Onsager's bound for 180 ions in a round harmonic trap

180 classical point ions move in three dimensions, each of charge q = 1. A pair at distance r has the energy qq′/r, and the trap gives each particle ρ²/2, where ρ is its distance from the centre. Enclose the lowest energy E₀.

Bounds are rounded outwards (lower ones down, upper ones up). Gaps come from the printed bounds.

Onsager's idea is to smear each charge over a ball of radius a. By Newton's theorem that can only lower the repulsions, and it adds the self-energy 3q²/(5a). The result is a charged fluid, whose energy is convex in its density, so it can't lie below the fluid's equilibrium.

The fluid. A layer that encloses the charge y balances at ρ³ = y, and adds (3/2)(y²)^(1/3) per unit charge, whose integral is 0.9(y⁵)^(1/3). Here y runs from 0 to 180, so ρ runs from 0 to 5.6462 and the energy is 5164.52.

Smearing also raises a particle's trap energy by (3/10)qa². The two costs are least at a³ = q, when the ball has the fluid's density, and then total 0.9q²/a. So a = 1, and with the unrounded a each particle costs 0.9. Subtracting 162.00 gives E₀ ≥ 5002.52.

The best of 108 numerical descents gives 5002.52 ≤ E₀ ≤ 5004.59. Its particles lie at these ρ:
fluid | crystal | 2a | median distance to the nearest particle
0.00–5.65 | 1 at 0.01, 16 at 1.81–1.97, 53 at 3.27–3.63, 110 at 4.85–5.02 | 2.00 | 1.64

Overlapping balls account for 19.7% of the gap (uncertified, from unrounded values): 742 pairs within 2.00, the closest at 1.55. The rest is the smeared crystal's energy above the fluid's. Relative to the correlation energy, 159.9, by which the crystal undercuts the 5164.52 of the fluid, the gap is 1.3%. Other shapes, each at its best size, do no better:
smearing | lower bound | gap
hollow spheres | 4994.4 | 6.4%
Gaussian clouds | 4997.02 | 4.7%

By the virial theorem the trap holds a third of E₀, so in any ground state its energy is between 1667.50 and 1668.20, and the root-mean-square ρ between 4.3043 and 4.3053.